Rydberg blockade on a king's graph with vacancies (22 atoms), at detuning Δ = 1.5

22 atoms sit on a square grid of spacing 1 (dots are empty):
  .  1  2  3  4  .
  .  5  6  7  8  9
 10 11  . 12  . 13
  . 14 15 16 17 18
 19 20  .  . 21 22
A radius of 1.6 blockades 49 pairs. No such pair may be doubly excited. In units of half the Rabi frequency, H = −Σ σˣᵢ − Δk on the allowed configurations, where k counts excited atoms and Δ = 1.5. Bound the lowest energy E₀.

Bounds, including those on Hψ/ψ, ⟨k⟩ and the cliques' levels, are rounded outwards (lower ones down, upper ones up). Widths come from the printed bounds.

Keeping the blockade only inside the cliques {1,2,5,6}, {3,4,7,8}, {9,13}, {10,11}, {12,15,16}, {14,19,20}, {17,18,21,22} enlarges the space, which can only lower the energy. Each clique is then a superatom whose drive grows as √size, with lowest level −(1.5 + √(2.25 + 4×4))/2 > −2.887, −(1.5 + √(2.25 + 4×3))/2 > −2.638 and −(1.5 + √(2.25 + 4×2))/2 > −2.351, so E₀ ≥ −3×2.887 − 2×2.638 − 2×2.351 = −18.639.

Off-diagonal elements are ≤ 0, so E₀ ≥ min Hψ/ψ for any ψ > 0 (Barta). The N(k) configurations with k excitations leave at most F(k) atoms free to be excited. Take ψ = 0.88ᵏ. Then Hψ/ψ (last column) is lowest for an excited set that leaves the most free:
k | N | such a set | its free atoms | F | −k/0.88 − 1.5k − 0.88F ≥
0 | 1 | {} | {1…22} | 22 | −19.36
1 | 22 | {19} | {1…13,15,16,17,18,21,22} | 19 | −19.36
2 | 182 | {10,19} | {1,2,3,4,6,7,8,9,12,13,15,16,17,18,21,22} | 16 | −19.36
3 | 717 | {1,10,19} | {3,4,7,8,9,12,13,15,16,17,18,21,22} | 13 | −19.35
4 | 1407 | {1,10,15,19} | {3,4,7,8,9,13,17,18,21,22} | 10 | −19.35
5 | 1337 | {1,3,9,10,19} | {12,15,16,17,18,21,22} | 7 | −19.35
6 | 580 | {1,3,9,10,15,19} | {17,18,21,22} | 4 | −19.34
7 | 88 | {1,3,9,10,12,18,19} | {} | 0 | −18.46
So this ψ gives E₀ ≥ −19.36. From above, ψ = 1ᵏ weights the rows by N×1ᵏ ≈ 1, 22, 182, 717, 1407, 1337, 580, 88. The unrounded weights give ⟨k⟩ ≥ 4.37148, so E₀ ≤ −(1.5 + 2/1)⟨k⟩ ≤ −15.30.

Now let ψ be any function of k. Barta gives E₀ ≥ −19.25 if every ratio r(k) = ψ(k+1)/ψ(k) has F(k)r(k) ≤ 19.25 − 1.5k − k/r(k−1). Rounding each down:
  r(0) = 19.25/22 → 0.875
  r(1) = (19.25 − 1.5 − 1/0.875)/19 → 0.874
  r(2) = (19.25 − 3 − 2/0.874)/16 → 0.8726
  r(3) = (19.25 − 4.5 − 3/0.8726)/13 → 0.8701
  r(4) = (19.25 − 6 − 4/0.8701)/10 → 0.8652
  r(5) = (19.25 − 7.5 − 5/0.8652)/7 → 0.8529
  r(6) = (19.25 − 9 − 6/0.8529)/4 → 0.8037
and finally 19.25 − 10.5 − 7/0.8037 ≈ 0.040 ≥ 0. This is a tridiagonal eigenproblem with squared off-diagonals (k+1)F(k) = 22, 38, 48, 52, 50, 42, 28. Rayleigh's upper bound replaces F(k) by its mean (k+1)N(k+1)/N(k), giving 22, 2²×182/22 ≈ 33.1, 3²×717/182 ≈ 35.5, 4²×1407/717 ≈ 31.4, 5²×1337/1407 ≈ 23.8, 6²×580/1337 ≈ 15.6, 7²×88/580 ≈ 7.43.

Barta's and Rayleigh's bounds, each optimized separately, with parameters counted after symmetry and widths relative to the 5.7918 that driving provably gains below −10.5:
  ψ(k), from the two tridiagonal eigenvalues (7 parameters): [−19.2455, −15.3938], 67%
  a factor per excited atom (22 parameters, 0.3 s): [−18.1551, −16.1694], 34%
  × a function of k (28 parameters, 0.2 s): [−17.8417, −16.1790], 29%
  × a factor per free atom (47 parameters, 2 s): [−16.7503, −16.2765], 8.2%
  × pair factors at distance 2 in the blockade graph (100 parameters, 8 s): [−16.5890, −16.2807], 5.3%
  eigenvector (all 4334 configurations): [−16.2919, −16.2918]

Elsewhere ψ(k) gives [−4.74, −4.36] at Δ = −4, [−12.70, −10.15] at Δ = 0, [−21.84, −17.82] at Δ = 2 and [−141.38, −140.37] at Δ = 20. For large Δ the ends approach −7Δ − 28/Δ and −7Δ − 7.43/Δ.